Ising model on the trillium lattice, with J₁, J₂, J₃, J₄, J₅ and J₆

The infinite trillium lattice has sites (2,1,−1), (0,0,0), (−1,2,1), (1,−1,2), repeated with periods (4,0,0), (0,4,0) and (0,0,4), with metric R² = x² + y² + z². Each site has a spin σ = ±1, and H = Σ J σᵢσⱼ, counting each pair once, with couplings labelled by symmetry class.

class | R² | example | pairs per site
1 | 6 | (2,1,−1) to (0,0,0) | 3
2 | 14 | (0,0,0) to (3,2,1) | 6
3 | 16 | (0,0,0) to (4,0,0) | 3
4 | 22 | (0,0,0) to (−3,3,2) | 3
5 | 30 | (0,0,0) to (−5,2,1) | 6
6 | 32 | (4,0,0) to (0,4,0) | 3

Bound the ground-state energy per site, E₀, for (J₁, J₂, J₃, J₄, J₅, J₆) = (5, 1, 1, 1, −1, 1) and (8, 6, −4, −4, 3, 1).

With spatial averages C = ⟨σᵢσⱼ⟩, the energy per site is E = 3J₁C₁ + 6J₂C₂ + 3J₃C₃ + 3J₄C₄ + 6J₅C₅ + 3J₆C₆. An inequality that holds in every state of a small cluster can be averaged over all the cluster's symmetry images. That makes it a linear constraint on these moments in any configuration, periodic or not. Below, a, b, c, … are the values on a cluster's sites, in order, and brackets give the classes of their pairs. Each step adds a constraint that the last optimum violates, and minimizes E again. The steps were picked from a wider search, with the final certificate known.

For (5, 1, 1, 1, −1, 1), E = 15C₁ + 6C₂ + 3C₃ + 3C₄ − 6C₅ + 3C₆. Term by term, E ≥ −36 at the moments (C₁, C₂, C₃, C₄, C₅, C₆) = (−1, −1, −1, −1, 1, −1).
On the equilateral triangle a (−2,1,−1), b (0,0,0), c (−1,2,1) [all pairs in class 1], ⟨(a+b+c)²⟩ = 3 + 6C₁ ≥ 1, as the sum is odd, so L₁ = 1 + 3C₁ ≥ 0. It was −2 at the last optimum; now linear programming gives E ≥ −26 at (−1/3, −1, −1, −1, 1, −1).
On the triangle a (2,5,−1), b (0,0,0), c (4,0,0) [bc in class 3; ab, ac in 5], (b+c−a)² ≥ 1 gives L₂ = 1 + C₃ − 2C₅ ≥ 0. It was −2; now E ≥ −20 at (−1/3, −1, −1, −1, 0, −1).
On (1,3,−2), (0,0,0), (3,2,1) [all pairs in class 2], (a+b+c)² ≥ 1 gives L₃ = 1 + 3C₂ ≥ 0. It was −2; now E ≥ −16 at (−1/3, −1/3, −1, −1, 0, −1).
On (4,0,0), (0,4,0), (0,0,4) [all pairs in class 6], (a+b+c)² ≥ 1 gives L₄ = 1 + 3C₆ ≥ 0. It was −2; now E ≥ −14 at (−1/3, −1/3, −1, −1, 0, −1/3).
On (0,0,0), (4,0,0), (2,−3,3) [ab in 3; ac, bc in 4], (a+b+c)² ≥ 1 gives L₅ = 1 + C₃ + 2C₄ ≥ 0. It was −2, but (−1/3, −1/3, 1, −1, 1, −1/3) still reaches −14.
On (4,0,0), (−1,−2,1), (1,3,2) [ac in 4; ab, bc in 5], (a−b+c)² ≥ 1 gives L₆ = 1 + C₄ − 2C₅ ≥ 0. It was −2; now E ≥ −12 at (−1/3, −1/3, −1/3, −1/3, 1/3, −1/3).
On a (0,0,0), b (4,0,0), c (0,4,0), d (3,2,1), e (1,3,2), f (2,1,3), g (0,0,4), add these lines, whose means follow the arrows:
  bd + ce + de + df + ef + fg → 6C₁
  ad + ae + af + bf + cd + eg → 6C₂
  ab + ac + ag → 3C₃
  be + cf + dg → 3C₄
  bc + bg + cg → 3C₆
Over 2⁷ states the least sum is −3, so L₇ = 1 + 2C₁ + 2C₂ + C₃ + C₄ + C₆ ≥ 0. It was −4/3; now E ≥ −10 at (−1/3, −1/3, 1/3, 1/3, 2/3, −1/3).
On a (0,0,0), b (4,0,0), c (−1,−2,1), d (−1,2,1), e (1,−1,2) [ac, ad, ae, ce in 1; be, de in 2; ab, cd in 3; bc, bd in 5], ⟨(a−b+c+d+e)²⟩ = 5 + 8C₁ − 4C₅ ≥ 1, so L₈ = 1 + 2C₁ − C₅ ≥ 0. It was −1/3; now E ≥ −42/5 at (−1/5, −1/3, 1/5, 1/5, 3/5, −1/3).
On (0,0,0), (4,4,0), (−1,2,1) [ac in 1; bc in 5; ab in a further class 6′, with R² = 32], (a−b+c)² ≥ 1 gives 1 + C₁ − C₅ − C₆′ ≥ 0. On a (1,−1,−2), b (−4,0,0), c (0,0,0), d (0,4,0), e (1,−1,2) [ac, ce in 1; ae, bc, cd in 3; ab, ad, be, de in 5; bd in 6′], ⟨(a−b+c−d+e)²⟩ = 5 + 4C₁ − 2C₃ − 8C₅ + 2C₆′ ≥ 1, so 2 + 2C₁ − C₃ − 4C₅ + C₆′ ≥ 0. Adding these two cancels C₆′ and leaves L₉ = 3 + 3C₁ − C₃ − 5C₅ ≥ 0. It was −4/5; now E ≥ −90/11 at (−3/11, −1/3, −1/11, −1/11, 5/11, 13/33).
The certificate is E + 90/11 = (3/11)L₂ + 3L₇ + (45/11)L₈ + (3/11)L₉, in which no term is negative. From above, a search of periodic cells suggests σ = −1 only where 2x + y + z ≡ 0, 5, 7 mod 8 (8-site cell). Per cell 16 of 24, 16 of 48, 16 of 24, 16 of 24, 16 of 48 and 16 of 24 pairs are antiparallel, and the moments are (−1/3, 1/3, −1/3, −1/3, 1/3, −1/3), so −90/11 ≤ E₀ ≤ −8. The gap, (3/11)·(2/3) = 2/11, comes from L₉ = 2/3. The search did not close it.
Relative to the ordering energy (a uniformly random configuration’s energy minus this one’s), 8, the gap went 350%, 225%, 150%, 100%, 75%, 75%, 50%, 25%, 5.0%, 2.3%, and dropping one constraint widens it to 7.1% (L₂), 50% (L₇), 7.1% (L₈) or 5.0% (L₉). The simpler choice of σ = −1 only where y ≡ 1 mod 2 (4-site cell) has moments (−1/3, −1/3, 1, −1/3, −1/3, 1), so the certificate's nonzero terms are L₂ = 8/3, L₇ = 4/3, L₈ = 2/3 and L₉ = 8/3, and it lies (3/11)·(8/3) + 3·(4/3) + (45/11)·(2/3) + (3/11)·(8/3) = 90/11 above the lower bound.

For (8, 6, −4, −4, 3, 1), E = 24C₁ + 36C₂ − 12C₃ − 12C₄ + 18C₅ + 3C₆. With L₁ to L₉, E ≥ −63 at (−1/3, −1/3, 1, 1, −1, −1/3).
On (−2,1,−1), (0,0,0), (3,2,1) [ab in 1; bc in 2; ac in 5], (a+b+c)² ≥ 1 gives L₁₀ = 1 + C₁ + C₂ + C₅ ≥ 0. It was −2/3; now E ≥ −51 at (−1/3, −1/3, 1, 1, −1/3, −1/3).
On (1,3,−2), (0,0,0), (4,0,0) [ab in 2; bc in 3; ac in 4], (a+b−c)² ≥ 1 gives L₁₁ = 1 + C₂ − C₃ − C₄ ≥ 0. It was −4/3; now E ≥ −35 at (−1/3, −1/3, 1, −1/3, −1/3, −1/3).
On a (2,1,−1), b (4,0,0), c (0,4,0), d (−1,2,1), e (1,−1,2) [ab, cd in 1; ac, ad, ae, be, de in 2; bd, ce in 5; bc in 6], ⟨(a+b+c+d+e)²⟩ = 5 + 4C₁ + 10C₂ + 4C₅ + 2C₆ ≥ 1, so L₁₂ = 2 + 2C₁ + 5C₂ + 2C₅ + C₆ ≥ 0. It was −4/3; now E ≥ −97/3 at (−1/3, 1/9, 1, 1/9, −7/9, −1/3).
On (4,0,0), (0,4,0), (−1,2,1) [bc in 1; ac in 5; ab in 6], (a+b+c)² ≥ 1 gives L₁₃ = 1 + C₁ + C₅ + C₆ ≥ 0. It was −4/9; now E ≥ −32 at (−1/3, 0, 1, 0, −2/3, 0).
On a (−2,1,−1), b (0,0,0), c (0,4,0), d (3,2,1), e (2,1,3) [ab, de in 1; ac, bd, be, cd in 2; bc in 3; ce in 4; ad in 5; ae in 6], ⟨(a+b−c+d+e)²⟩ = 5 + 4C₁ − 2C₃ − 2C₄ + 2C₅ + 2C₆ ≥ 1, so L₁₄ = 2 + 2C₁ − C₃ − C₄ + C₅ + C₆ ≥ 0. It was −1/3; now E ≥ −159/5 at (−1/3, −1/15, 1, −1/15, −3/5, 1/5).
On a (2,1,−1), b (0,0,0), c (4,0,0), d (0,4,0), e (−1,2,1), f (1,−1,2), g (0,0,4), add:
  ac + de + fg − (ab + be + bf) → 0, in class 1
  ad + ae + af + cf + ef + eg → 6C₂
  −(bc + bd + bg) → −3C₃
  ag + ce + df → 3C₅
  cd + cg + dg → 3C₆
Over 2⁷ states the least sum is −3, so L₁₅ = 1 + 2C₂ − C₃ + C₅ + C₆ ≥ 0. It was −8/15, but (−1/3, −1/15, 7/15, 7/15, −3/5, 1/5) still reaches −159/5.
On a (1,−1,−2), b (2,1,−1), c (0,0,0), d (4,0,0), e (0,4,0), f (−1,2,1), g (1,3,2), k (2,1,3), add:
  ac + bd + ef + eg + fg → 5C₁
  be + bf + cg + ck − (ad + dk + fk) → C₂
  −(bk + cd) → −2C₃
  −(af + dg + ek) → −3C₄
  ak + df → 2C₅
Over 2⁸ states the least sum is −5, so L₁₆ = 5 + 5C₁ + C₂ − 2C₃ − 3C₄ + 2C₅ ≥ 0. It was −4/15; now E ≥ −95/3 at (−1/3, −1/9, 5/9, 1/3, −5/9, 1/3).
The certificate is E + 95/3 = (5/3)L₁ + (23/2)L₁₀ + (21/2)L₁₁ + (5/2)L₁₂ + (1/2)L₁₅ + (1/2)L₁₆. Take σ = −1 only where y − z ≡ 0, 1, 5, 9, 10, 14, 16, 18, 20 mod 24 (24-site cell). Per cell 48 of 72, 80 of 144, 16 of 72, 24 of 72, 112 of 144 and 24 of 72 pairs are antiparallel, which matches the optimum, so E₀ = −95/3.
Relative to the ordering energy, 95/3, the gap went 99%, 61%, 11%, 2.1%, 1.1%, 0.42%, 0.42%, 0, and dropping one constraint reopens it to 4.2% (L₁), 9.7% (L₁₀), 18% (L₁₁), 11% (L₁₂), 0.42% (L₁₅) or 0.42% (L₁₆). For general couplings the multipliers are (3J₁ + 2J₂ − 5J₃ + 6J₄ − 8J₅ − 3J₆)/3 on L₁, (2J₂ − 8J₃ + 9J₄ + 10J₅ − 15J₆)/2 on L₁₀, (6J₂ − 6J₃ + 3J₄ − 6J₅ − 9J₆)/2 on L₁₁, (2J₂ + 4J₃ − 3J₄ − 2J₅ + 3J₆)/2 on L₁₂, (3J₄ + 2J₅ + 3J₆ − 2J₂ − 4J₃)/2 on L₁₅ and (2J₃ + 2J₅ + 3J₆ − 2J₂ − 3J₄)/2 on L₁₆. Varying J₂ alone, the proof holds for 7/2 ≤ J₂ ≤ 13/2. Below 7/2 the structure is beaten by σ = −1 only where z ≡ 0, 1, 4, 7, 8 mod 10 (20-site cell), with moments (−1/3, −1/15, 11/15, 1/5, −3/5, 7/15). Above 13/2 it is beaten by σ = −1 only where y ≡ 1 mod 2 (4-site cell), with moments (−1/3, −1/3, 1, −1/3, −1/3, 1).

The searches whose results were kept took 0.6 s, with candidate clusters and inequalities already listed.